Replacing the long-range repulsion in an 11-dot piece of the triangular lattice by a short-range lower bound

The dots, with one orbital each, lie on a triangular grid:

   1
 2   3   4   5
       6       7
         8   9  10  11

The 14 nearest-neighbour bonds are 1–2–3–4–5, 8–9–10–11, 1–3, 3–6, 4–6, 5–7, 6–8, 7–9 and 7–10. The Hamiltonian is H = −t Σ hᵢⱼ + U Σ nᵢ↑nᵢ↓ + Σ Vᵢⱼnᵢnⱼ, where hᵢⱼ = Σσ (c†ᵢσ cⱼσ + h.c.) hops along a bond. Here t = 1 and U = 8, so energies are in units of t. The last sum has each pair of dots once. At r spacings apart, Vᵢⱼ is 4/r rounded to 0.01.

E₀ is the lowest energy of this finite extended Hubbard model with three electrons. How much of the repulsion can a short-range model keep, while staying below it as an operator?

Bounds are rounded outwards (lower ones down, upper ones up), and the uniform repulsion W is rounded down. Errors come from the printed numbers.

Up to one-body terms the repulsion is ½Σᵢⱼ Vᵢⱼnᵢnⱼ, with Vᵢᵢ = U. Some of its rows are:
dot 1: 8.00, 4.00, 4.00, 2.31, 1.51, 2.00, 1.15, 1.33, 1.11, 0.92, 0.77
dot 2: 4.00, 8.00, 4.00, 2.00, 1.33, 2.31, 1.11, 1.51, 1.15, 0.92, 0.76
dot 3: 4.00, 4.00, 8.00, 4.00, 2.00, 4.00, 1.51, 2.00, 1.51, 1.15, 0.92
dot 4: 2.31, 2.00, 4.00, 8.00, 4.00, 4.00, 2.31, 2.31, 2.00, 1.51, 1.15
dot 5: 1.51, 1.33, 2.00, 4.00, 8.00, 2.31, 4.00, 2.00, 2.31, 2.00, 1.51
dot 6: 2.00, 2.31, 4.00, 4.00, 2.31, 8.00, 2.00, 4.00, 2.31, 1.51, 1.11

Put xᵢ = nᵢ − ρᵢ, with ρ = (0.36, 0.37, 0.32, 0.25, 0.15, 0.25, 0.21, 0.17, 0.21, 0.41, 0.3) rounded from the density of H's numerical ground state and adjusted so that Σxᵢ = 0; all eigenvalues below are on such neutral vectors. If V − W is positive semidefinite on them, dropping ½x·(V − W)x can only lower the energy. This is Onsager's argument, and it leaves the repulsion W and a one-body potential. The simpler model's ground state, tried in the full H, also gives an upper bound. A uniform on-site W can be as large as V's least eigenvalue, 2.610, whose charge pattern is (0.06, −0.04, −0.03, −0.39, 0.37, 0.43, −0.37, −0.43, 0.44, −0.07, 0.05). With W = 2.6, the dropped term's mean in H's numerical ground state is spread over V's eigenvectors as follows.

eigenvalue v | ⟨x²⟩ along it | ½(v − 2.6)⟨x²⟩
2.610 | 0.2104 | 0.001
2.721 | 0.2720 | 0.016
3.051 | 0.3331 | 0.075
3.596 | 0.2585 | 0.129
4.076 | 0.3314 | 0.245
4.475 | 0.2369 | 0.222
6.289 | 0.2038 | 0.376
7.719 | 0.1575 | 0.403
8.992 | 0.1108 | 0.354
14.005 | 0.0549 | 0.313

A small semidefinite program then chooses, for each of three ranges, a W that is positive semidefinite on neutral vectors and makes that mean nearly least, and V − W ⪰ 0 is checked exactly after rounding. The longest-ranged W is not shown. The table has each entry where some W isn't 0.

dot or pair | V | W on-site | W up to one bond
1 | 8.00 | 3.86 | 6.17
2 | 8.00 | 3.78 | 6.08
3 | 8.00 | 2.83 | 5.02
4 | 8.00 | 2.62 | 4.27
5 | 8.00 | 1.91 | 5.71
6 | 8.00 | 2.63 | 4.44
7 | 8.00 | 3.16 | 4.51
8 | 8.00 | 1.99 | 5.72
9 | 8.00 | 2.56 | 4.99
10 | 8.00 | 2.04 | 4.98
11 | 8.00 | 5.11 | 6.16
1–2 | 4.00 | 0 | 2.38
1–3 | 4.00 | 0 | 1.71
2–3 | 4.00 | 0 | 1.77
3–4 | 4.00 | 0 | 0.98
3–6 | 4.00 | 0 | 1.17
4–5 | 4.00 | 0 | 1.40
4–6 | 4.00 | 0 | 1.00
5–7 | 4.00 | 0 | 1.51
6–8 | 4.00 | 0 | 1.49
7–9 | 4.00 | 0 | 1.08
7–10 | 4.00 | 0 | 1.00
8–9 | 4.00 | 0 | 1.75
9–10 | 4.00 | 0 | 1.30
10–11 | 4.00 | 0 | 1.72

Each interacting model's energy is certified by Cholesky factorization in every spin sector, in about 0.03 s. The best determinant found gives −1.273, which is 0.232 above the last row's upper bound. Errors are measured from that bound, as shares of this correlation energy.

W | largest eigenvalue of V − W | dropped term's mean in H's state | Σ⟨nᵢ↑nᵢ↓⟩ in the simpler model | E₀ ≥ | E₀ ≤ | lower bound's error
none (Hartree) | 14.01 | 4.954 | 0.20 | −7.255 | 0.313 | 2478%
uniform on-site | 11.41 | 2.134 | 0.08 | −4.009 | −0.879 | 1079%
on-site | 10.89 | 1.662 | 0.08 | −3.604 | −0.725 | 905%
up to one bond | 5.39 | 0.451 | 0.04 | −1.993 | −1.458 | 210%
up to two bonds | 1.16 | 0.132 | 0.03 | −1.641 | −1.501 | 59%
all of V | 0.00 | 0.000 | 0.03 | −1.506 | −1.505 | –

Cutting V off in the fluctuations x, while keeping the one-body potential, isn't safe. Taking U alone or U and the bonds' Vᵢⱼ as W leaves least eigenvalues of −5.39 and −5.71 in V − W, and gives energies of about 1.985 and −1.100, both above E₀.